Certifying the spin gap of a C₉H₇ radical with one triangle and one hexagon in the Pariser–Parr–Pople model

The molecule is C₉H₇, with the SMILES [CH2]c1cccc2c1C2=C. Its nine carbons, numbered in that order, have one π orbital each, and the 10 bonds are 1–2–…–9, 2–7 and 6–8. The Hamiltonian is H = −t Σ hᵢⱼ + U Σ nᵢ↑nᵢ↓ + Σ Vᵢⱼ(nᵢ − 1)(nⱼ − 1), where hᵢⱼ = Σσ (c†ᵢσ cⱼσ + h.c.) hops along a bond. Here t = 2.4 eV and U = 8 eV. The geometry is idealized as flat, with bonds of 1.4 Å, regular rings and radial bonds from the rings. The last sum has each pair of atoms once. At r Å apart, Vᵢⱼ is the screened form U/(2√(1 + 0.6117r²)) rounded to 0.01 eV, which at the shortest distances gives 2.70 eV at 1.40 Å, 1.87 eV at 2.42 Å and 1.71 eV at 2.70 Å.

For nine π electrons in this finite lattice model, E(S) is the lowest energy with total spin S. Which spin lies lowest, and by how much?

Bounds are rounded outwards (lower ones down, upper ones up). Gaps and percentages come from the rounded numbers.

The Hückel levels are −6.084, −3.797, −2.980, −1.076, 0, 2.400 (twice), 4.087 and 5.050 eV, so nine free electrons leave an open shell, with one in the orbital at 0 eV. That level is spanned by 2|1⟩ − |3⟩ + |5⟩ − |7⟩ + |9⟩. The odd ring on atoms 6, 7 and 8 puts the graph outside Lieb's theorem. The table has the first four of the five possible spins.

S | multiplets | free electrons | E(S) ≤ (numerical eigenvector)
1/2 | 8,820 | −27.87 | −17.837
3/2 | 5,760 | −24.40 | −15.565
5/2 | 1,215 | −19.02 | −11.902
7/2 | 80 | −11.13 | −6.793

The trial states suggest Δ = E(3/2) − E(1/2) ≈ 2.272 eV, but a positive lower bound on Δ needs a lower bound on E(3/2) above −17.837 eV. We minimize ⟨H⟩ over moments for which ⟨A†B⟩ is a positive semidefinite matrix, and verify the dual solution in interval arithmetic. The sector enters as ⟨A†Z⟩ = 0 for Z = Σnᵢ − 9 and the total Sᶻ − S and S⁺, which annihilate a multiplet's top state. Rung 0 draws A and B from 1, cᵢσ, nᵢ, nᵢ↑nᵢ↓, cᵢ↑cᵢ↓ and the spins Sᵢ, and each later rung adds a family, all together with adjoints, spin-rotated images and i ↔ j.

rung | added | moments | seconds | E(1/2) ≥ | E(3/2) ≥ | Δ ≥ | Δ ≤
0 | – | 495 and 495 | 0.6 | −27.634 | −24.210 | −6.373 | 12.069
1 | nᵢ↓cᵢ↑ on the 9 atoms | 711 and 711 | 1.1 | −19.860 | −17.708 | 0.129 | 4.295
2 | c†ᵢσ cⱼσ′ and cᵢσ cⱼσ′ on the 10 bonds | 2047 and 2047 | 16 | −18.913 | −16.718 | 1.119 | 3.348
3 | Sᶻᵢcⱼ↑ + S⁻ᵢcⱼ↓ on the 10 bonds | 2847 and 2847 | 31 | −18.416 | −16.330 | 1.507 | 2.851
4 | nᵢcⱼ↑ on the 10 bonds | 4167 and 4167 | 77 | −18.305 | −16.185 | 1.652 | 2.740

Rung 1 is the first to prove Δ > 0, and the last bracket is 48% as wide as the expected gap. For the other spins, rung 1 without the condition on S⁺ gives E(S) ≥ −13.673 eV for all S ≥ 5/2. So the ground state is a doublet, and these bounds put every other spin at least 1.652 eV higher. The differences of each rung's two lower bounds, 2.152, 2.195, 2.086 and 2.120 eV from rung 1 on, are only estimates. At rung 2, a rotation-invariant mixture with only ⟨S²⟩ ≥ 15/4 has 874 moments and gives E(3/2) ≥ −18.830 eV, a loss of 2.112 eV. Keeping Sᶻ = 3/2 but dropping the condition on S⁺ gives −16.727 eV, a loss of 0.009 eV.

Some uncertified moments at rung 4, beside the trial states', are:

moment | S = 1/2, optimum | S = 1/2, trial | S = 3/2, optimum | S = 3/2, trial
⟨Sᶻ₁⟩ | 0.300 | 0.346 | 0.371 | 0.353
⟨Sᶻ₂⟩ | −0.041 | −0.063 | −0.007 | −0.075
⟨Sᶻ₃⟩ | 0.070 | 0.085 | 0.193 | 0.271
⟨Sᶻ₄⟩ | −0.019 | −0.040 | 0.079 | −0.018
⟨Sᶻ₅⟩ | 0.055 | 0.071 | 0.120 | 0.142
⟨Sᶻ₆⟩ | −0.012 | −0.034 | 0.121 | 0.141
⟨Sᶻ₇⟩ | 0.086 | 0.101 | 0.180 | 0.257
⟨Sᶻ₈⟩ | −0.015 | −0.023 | 0.068 | 0.036
⟨h₁₂⟩ | 1.087 | 1.061 | 0.925 | 1.065
⟨h₂₃⟩ | 1.012 | 1.015 | 1.006 | 0.870
⟨h₂₇⟩ | 1.002 | 1.012 | 1.032 | 1.125
⟨h₃₄⟩ | 1.287 | 1.306 | 0.988 | 0.956
⟨h₄₅⟩ | 1.161 | 1.163 | 1.181 | 1.384
⟨h₅₆⟩ | 1.192 | 1.208 | 0.975 | 0.727
⟨h₆₇⟩ | 1.071 | 1.114 | 0.612 | 0.487
⟨h₆₈⟩ | 0.670 | 0.615 | 1.026 | 1.310
electrons per orbital at −3.797 | 1.935 | 1.927 | 1.884 | 1.892
electrons per orbital at −2.980 | 1.908 | 1.911 | 1.854 | 1.885
electrons per orbital at −1.076 | 1.790 | 1.839 | 1.099 | 1.034
electrons per orbital at 0.000 | 1.009 | 0.994 | 1.015 | 1.002
electrons per orbital at 2.400 | 0.142 | 0.121 | 0.533 | 0.542

For the plain Hubbard model on the same graph, in units of t, the first rungs give these lower bounds on Δ.

model | E(1/2) ≤ | E(3/2) ≤ | difference | rung 1 | rung 2
Hubbard, U = 1t | −9.576 | −8.381 | 1.195 | 0.983 | 1.032
Hubbard, U = 2t | −7.864 | −6.872 | 0.992 | 0.489 | 0.615
Hubbard, U = 4t | −5.377 | −4.729 | 0.648 | −0.201 | 0.045